Euler–Rayleigh sums for a confined well on the line

(a) A particle on the line is kept in |x| < 1, with ∂ψ/∂n = −ψ at |x| = 1. It has H = p² − λv, with ħ = 1 and v = 1 + x². Enclose the coupling λ₁ above which it has a negative level. Also bound the next such coupling λ₂ with the same symmetry.
(b) Enclose the coupling λ₁ above which it has a negative level among odd states. The rest is as in (a).

Bounds are rounded outwards (lower ones down, upper ones up). Gaps and percentages come from the rounded numbers as printed.

(a) The lowest state f is even, so work on 0 < x < 1. The wall sets f′(1) = −f(1). The regular solution of −f″ = λvf is Σ(−λ)ᵏfₖ, with f₀ = 1, and each xⁿ in vfₖ puts xⁿ⁺²/((n + 1)(n + 2)) into fₖ₊₁. With cₖ = fₖ(1) + fₖ′(1), Σ(−λ)ᵏcₖ is entire of order ½ and equals Π(1 − λ/λⱼ). Newton's identities give sₖ = Σλⱼ⁻ᵏ, and sₖ^(−1/k) < λ₁ < sₖ₋₁/sₖ.

Order 1:
  f₁ = x²/2 + x⁴/12
  c₁ = 3/2 + 5/12 = 23/12
  s₁ = c₁ = 23/12
so λ₁ ≥ 0.5217.

Order 2:
  f₂ = x⁴/24 + 7x⁶/360 + x⁸/672
  c₂ = 5/24 + 49/360 + 3/224 = 3607/10080
  s₂ = c₁s₁ − 2c₂ = 529/144 − 3607/5040 = 3727/1260
so λ₁ ≥ 0.5814 and λ₁ ≤ 0.648.

Order 3:
  f₃ = x⁶/720 + 11x⁸/10080 + 211x¹⁰/907200 + x¹²/88704
  c₃ = 7/720 + 11/1120 + 2321/907200 + 13/88704 = 444047/19958400
  s₃ = c₁s₂ − c₂s₁ + 3c₃ = 85721/15120 − 82961/120960 + 444047/6652800 = 149993/29700
so λ₁ ≥ 0.582856 and λ₁ ≤ 0.585699.

So 0.582856 ≤ λ₁ ≤ 0.585699, a gap of 0.49% of λ₁ itself. Numerically (uncertified) λ₁ ≈ 0.5829192. On the same scale the lower bounds 0.521700, 0.581400 and 0.582856 miss it by 11%, 0.26% and 0.011%, and the upper bounds 0.648000 and 0.585699 by 11% and 0.48%.

Removing the first term from s₂, which works best, gives λ₂ ≥ (3727/1260 − 1/0.585699²)^(−1/2) ≥ 4.8, against about 8.57 (uncertified).

(b) Writing ψ = xf(|x|) makes f a radial function in 3 dimensions, with ∇²f = f″ + 2f′/x and weight x². Below, x stands for |x|. The wall sets f′(1) = −2f(1). The regular solution of −∇²f = λvf is Σ(−λ)ᵏfₖ, with f₀ = 1, and each xⁿ in vfₖ puts xⁿ⁺²/((n + 2)(n + 3)) into fₖ₊₁. With cₖ = fₖ(1) + fₖ′(1)/2, Σ(−λ)ᵏcₖ is entire of order ½ and equals Π(1 − λ/λⱼ).

Order 1:
  f₁ = x²/6 + x⁴/20
  c₁ = 1/3 + 3/20 = 29/60
  s₁ = c₁ = 29/60
so λ₁ ≥ 2.068.

Order 2:
  f₂ = x⁴/120 + 13x⁶/2520 + x⁸/1440
  c₂ = 1/40 + 13/630 + 1/288 = 11/224
  s₂ = c₁s₁ − 2c₂ = 841/3600 − 11/112 = 853/6300
so λ₁ ≥ 2.717 and λ₁ ≤ 3.57.

Order 3:
  f₃ = x⁶/5040 + 17x⁸/90720 + 59x¹⁰/1108800 + x¹²/224640
  c₃ = 1/1260 + 17/18144 + 59/184800 + 7/224640 = 539941/259459200
  s₃ = c₁s₂ − c₂s₁ + 3c₃ = 24737/378000 − 319/13440 + 539941/86486400 = 92567/1930500
so λ₁ ≥ 2.7525 and λ₁ ≤ 2.8238.

So 2.7525 ≤ λ₁ ≤ 2.8238, a gap of 2.6% of λ₁ itself. Numerically (uncertified) λ₁ ≈ 2.75610. On the same scale the lower bounds 2.0680, 2.7170 and 2.7525 miss it by 25%, 1.4% and 0.13%, and the upper bounds 3.5700 and 2.8238 by 30% and 2.5%.

Removing the first term from s₂, which works best, gives λ₂ ≥ (853/6300 − 1/2.8238²)^(−1/2) ≥ 10, against about 17.9 (uncertified).